A lower bound from overlapping impurity models for a 12-site piece of the triangular lattice in the attractive Hubbard model

The sites, with one orbital each, lie on a triangular grid:

   1       2
 3   4   5   6   7
       8   9  10
    11      12

The 19 nearest-neighbour bonds are 3–4–5–6–7, 8–9–10, 1–3, 1–4, 2–5, 2–6, 4–8, 5–8, 5–9, 6–9, 6–10, 7–10, 8–11, 9–12 and 10–12. The Hamiltonian is H = −t Σ hᵢⱼ + U Σ nᵢ↑nᵢ↓, where hᵢⱼ = Σσ (c†ᵢσ cⱼσ + h.c.) hops along a bond. Here t = 1 and U = −3, so energies are in units of t.

We bound E₀, the lowest energy of this finite lattice model with 10 electrons, by writing H as small impurity models plus free electrons.

Bounds are rounded outwards (lower ones down, upper ones up, after a tiny safety margin that can shift even round values). Gaps and their percentages come from the printed numbers.

The one-electron levels are −3.826, −2.368, −1.355, −1.135, −0.413, 0.266, 0.800, 1, 1.423, 1.534, 1.859 and 2.216, so 10 free electrons close a shell below a gap of 0.679. The best determinant found gives −24.869 and a Lanczos vector of spin 0 over 627,264 determinants gives E₀ ≤ −26.206. The difference, 1.337, serves as the correlation energy.

Let P be the spin-summed density matrix of free electrons at a temperature τ. For τ = 0.5, the best of seven tried for single sites, the chemical potential is −0.17 and the occupations, each rounded from its full value, are over 1.99, 1.98, 1.83, 1.75, 1.24, 0.59, 0.25, 0.18, 0.08, 0.06, 0.03 and 0.02. In P, site i is tied to just one other orbital, its bath fᵢ ∝ Σ Pᵢⱼcⱼ over j ≠ i. Since −3n↑n↓ = −1.5(n − 1)² − 1.5(n − 1), we take from H, for each site, the two-orbital piece −1.5(nᵢ − 1)² − vΣσ(c†ᵢσfᵢσ + h.c.) + a(nᵢ − 1) + b(Σσ f†ᵢσfᵢσ − 1), with fᵢ normalized. What remains has no interaction, and the lowest energies of all the parts add up to a lower bound, although the fᵢ overlap. A piece's lowest energy is taken over all electron numbers. Below, fᵢ is row i of 100P, rounded and without its smallest entries, for the first of the equivalent sites; v, a and b are tuned; and the slack is the piece's mean in the symmetry-averaged trial state less its bound.

sites | fᵢ ∝ | v | a | b | energy ≥ | slack
1, 3 | 62c₃ + 50c₄ − 8c₉ − 7c₈ − 7c₁₁ + 5c₁₀ − 4c₂ − 4c₅ + 4c₇ + 3c₁₂ | 0.6 | 0.19 | 0.09 | −2.1765 | 0.043
2 | 48c₅ + 48c₆ − 17c₁₂ − 13c₁₀ − 12c₈ − 9c₁₁ − 5c₉ − 4c₁ − 4c₃ − 3c₄ − 3c₇ | 0.45 | 0.06 | 0.04 | −1.9224 | 0.099
4 | 50c₁ + 50c₃ + 37c₈ + 34c₅ − 8c₁₀ − 6c₆ − 6c₁₂ − 3c₂ | 0.73 | −0.09 | −0.24 | −2.4095 | 0.105
5 | 48c₂ + 40c₈ + 36c₆ + 34c₄ + 32c₉ − 13c₁₀ − 11c₇ − 11c₁₂ − 4c₁ − 4c₃ − 4c₁₁ | 0.68 | 0.33 | 0.23 | −2.3123 | 0.099
6 | 48c₂ + 47c₇ + 36c₅ + 36c₁₀ + 23c₉ − 8c₈ − 8c₁₁ − 7c₁₂ − 6c₄ | 0.7 | 0.25 | 0.11 | −2.3552 | 0.093
7 | 49c₁₀ + 47c₆ − 12c₁₂ − 11c₅ − 11c₈ − 8c₉ + 4c₁ + 4c₃ + 4c₁₁ − 3c₂ | 0.41 | 0.19 | 0.18 | −1.8701 | 0.143
8 | 55c₁₁ + 40c₅ + 37c₄ + 36c₉ − 12c₂ − 11c₇ − 8c₆ − 8c₁₀ − 7c₁ − 7c₃ | 0.7 | 0.15 | 0.14 | −2.3384 | 0.114
9 | 50c₁₂ + 39c₁₀ + 36c₈ + 32c₅ + 23c₆ − 8c₁ − 8c₃ − 8c₇ − 5c₂ | 0.52 | 0.29 | 0.21 | −2.0416 | 0.110
10 | 49c₇ + 48c₁₂ + 39c₉ + 36c₆ − 13c₂ − 13c₅ − 8c₄ − 8c₈ + 5c₁ + 5c₃ | 0.82 | 0.32 | 0.12 | −2.5797 | 0.074
11 | 55c₈ − 9c₂ − 8c₆ − 7c₁ − 7c₃ − 6c₁₂ − 4c₅ + 4c₇ | 0.29 | 0.1 | 0.09 | −1.6986 | 0.075
12 | 50c₉ + 48c₁₀ − 17c₂ − 12c₇ − 11c₅ − 7c₆ − 6c₄ − 6c₁₁ + 3c₁ + 3c₃ | 0.48 | 0.08 | 0.04 | −1.9710 | 0.090

The 12 pieces add up to at least −25.8518. H's one-body matrix less theirs has eigenvalues e = −2.579, −0.813, −0.235, −0.174, −0.170, −0.169, −0.166, −0.159, −0.046, 0.141, 0.385 and 0.825, and the remainder is Σ e(n − 1) over those orbitals, plus (U/2)(10 − 12) = 3. With 10 electrons Σ e(n − 1) is at least −4.782, so E₀ ≥ 3 − 4.782 − 25.8518 = −27.6338. The 12 pieces' slacks add up to 1.088, which is 76% of the 1.4278 between this and the upper bound. The pieces take so much hopping that the gap at the Fermi level shrinks from 0.679 to almost nothing in the remainder.

With P unrounded, τ sets how far the baths reach. A piece can also be a bond with its baths (orthogonalized to it and each other), any one-body terms and tuned shares of U. Each bound is found and verified in about 0.5 s for sites and 3.9 s for bonds, and gaps are shares of the correlation energy.

τ | neighbours' share of Σ Pᵢⱼ², i ≠ j | E₀ ≥ from 12 sites | gap | E₀ ≥ from 19 bonds | gap
0.1 | 85% | −28.136 | 144% | −26.881 | 50%
0.2 | 88% | −27.875 | 125% | −26.836 | 47%
0.3 | 91% | −27.719 | 113% | −26.836 | 47%
0.5 | 94% | −27.607 | 105% | −26.832 | 47%
0.7 | 96% | −27.648 | 108% | −26.817 | 46%
1 | 98% | −27.807 | 120% | −26.811 | 45%
2 | 99.9% | −28.091 | 141% | −26.881 | 50%

Without baths, the bounds and gaps are −33.196 (523%) for sites, −30.864 (348%) for bonds and −29.046 (212%) for triples. At best, −26.811 ≤ E₀ ≤ −26.206. At other U, the best of those temperatures give:

U | best determinant | E₀ ≤ | τ | E₀ ≥ from sites | gap | τ | E₀ ≥ from bonds | gap
−0.5 | −19.2576 | −19.3016 | 0.1 | −19.3872 | 195% | 0.1 | −19.3283 | 61%
−1 | −20.323 | −20.499 | 0.2 | −20.821 | 183% | 0.1 | −20.596 | 55%
−2 | −22.491 | −23.173 | 0.3 | −24.065 | 131% | 0.1 | −23.518 | 51%
−4 | −27.702 | −29.576 | 0.7 | −31.388 | 97% | 1 | −30.343 | 41%
−8 | −43.890 | −45.601 | 2 | −47.968 | 138% | 2 | −46.488 | 52%